How low can the lattice energy of rigid-ion GdMoN₃ be, over all crystal structures?

Ions are modelled as classical hard spheres with central point charges: Gd³⁺ of radius 1 Å, Mo⁶⁺ of radius 0.45 Å and N³⁻ of radius 1.45 Å. Two ions that don't overlap have the energy Z_i Z_j/r, with r in Å, so the unit is e²/(4πε₀ Å), about 14.4 eV. The radii only define a model, which needn't reproduce a real compound. Bound E₀, the infimum of the Ewald energy per formula unit over all periodic arrangements with the composition GdMoN₃, at any density and with any cell.

Bounds are rounded outwards (lower ones down, upper ones up), and the separate crystals' energies up. Gaps come from the printed bounds, as does the final percentage saved, which is rounded up.

Onsager spreads each charge over its ion's surface. By Newton's theorem no pair energy changes, and the total with the self-energies Z²/(2R) is a nonnegative field energy. So E₀ ≥ −(9/1 + 36/0.45 + 27/1.45)/2 ≈ −(9 + 80 + 18.6207)/2 ≥ −53.9. Shells of like sign may overlap, since that only lowers their repulsion. So the cations' shells can grow by δ if the anions' shrink by δ. The best δ solves 9/(1 + δ)² + 36/(0.45 + δ)² = 27/(1.45 − δ)², and δ = 0.59 gives E₀ ≥ −(9/1.59 + 36/1.04 + 27/0.86)/2 ≈ −(5.6604 + 34.6154 + 31.3953)/2 ≥ −35.84.

The contact distances are Gd–Gd 2, Gd–Mo 1.45, Gd–N 2.45, Mo–Mo 0.9, Mo–N 1.9, N–N 2.9, and the radius ratios are 0.69 and 0.31. Each structure type (or its antitype) below has its free parameters tuned within a range and is shrunk until ions touch. Only the nearest shells are listed.
type | N around Gd | N around Mo | touching, to 0.5% | volume (Å³) | E, at most
tilted perovskite (c/a = 2.51) | 3 at 2.45, 6 at 2.90 | 6 at 2.05, 6 at 4.25 | Gd–N, N–N | 65.6 | −27.44
cubic perovskite | 12 at 2.90, 24 at 5.02 | 6 at 2.05, 24 at 4.59 | N–N | 69.0 | −27.16
ilmenite (c/a = 3.3) | 6 at 2.45–2.46, 3 at 3.65 | 3 at 1.90, 3 at 2.36 | Gd–N, Mo–N, N–N | 70.8 | −27.06
BaNiO₃ (c/a = 0.8) | 12 at 2.96–2.98, 15 at 5.11–5.12 | 6 at 2.05, 6 at 3.93 | N–N | 73.1 | −25.19
The first is R-3c (hexagonal axes) with a = 5.654 and c/a = 2.513, Gd at (0, 0, 1/4), Mo at (0, 0, 0), N at (0.434, 0, 1/4). Separate crystals, GdN (rock salt type, −6.419) + MoN₂ (ideal cristobalite type, −21.094), give −27.51, which is lower.
The tilted perovskite type lies 8.4 above the better smearing bound. No shells overlap in it, so all of that is field energy.

More generally, replace each pair energy by a smooth h_ij(r) that is no larger beyond contact. If the matrix of Fourier transforms ĥ_ij(k) is positive semidefinite, the sum of h over all pairs and self-pairs is a sum of squares over k, so E₀ ≥ −[h_GdGd(0) + h_MoMo(0) + 3h_NN(0)]/2. A semidefinite program takes h_ij as a Gaussian-smoothed pair energy plus a polynomial in r² times a Gaussian, and interval arithmetic verifies it. Its dual is the relaxed optimum, a set of neighbour shells (uncertified, and counted only above 0.02 neighbours) that no crystal need have. Gaps are relative to the best lattice energy found.
method | N touching Gd | N touching Mo | h_GdGd(0), h_MoMo(0), h_NN(0) | lower bound | gap | seconds (per Gaussian width)
ionic radii | – | – | 9.000, 80.000, 6.207 | −53.9 | 96% | –
shifted radii | – | – | 5.660, 34.615, 10.465 | −35.84 | 30% | –
degree 3 | 3.3 | 7.76 | 4.555, 24.941, 10.696 | −30.80 | 12% | 1.8
degree 7 | 3.06 | 6.94 | 4.513, 24.925, 10.131 | −29.92 | 8.8% | 3.2
degree 15 | 3.13 | 6.83 | 4.505, 24.915, 10.091 | −29.85 | 8.5% | 5.0
degree 23 | 3.13 | 6.82 | 4.505, 24.917, 10.089 | −29.85 | 8.5% | 11
So −29.85 ≤ E₀ ≤ −27.51.

nearest shells | relaxed optimum | tilted perovskite type
Gd around Gd | 6.3 at 4.33, 1.34 at 6.58 | 6 at 4.03, 6 at 5.65
Mo around Gd | 2.45 at 3.80, 5.51 at 6.01 | 6 at 3.47, 2 at 3.55
N around Gd | 3.13 at 2.45, 6.83 at 4.26 | 3 at 2.45, 6 at 2.90
Mo around Mo | 10.3 at 3.27, 2.98 at 3.96 | 6 at 4.03, 6 at 5.65
N around Mo | 6.82 at 1.90, 21.3 at 3.69 | 6 at 2.05, 6 at 4.25
N around N | 12.6 at 2.90, 10.7 at 4.39 | 8 at 2.90, 2 at 3.55
Without the hard cores between like charges, the bound falls to −32.05, and the optimum has N–N pairs at 2.26.

So forming GdMoN₃ from the separate crystals above can save at most 8.6% of their lattice energy.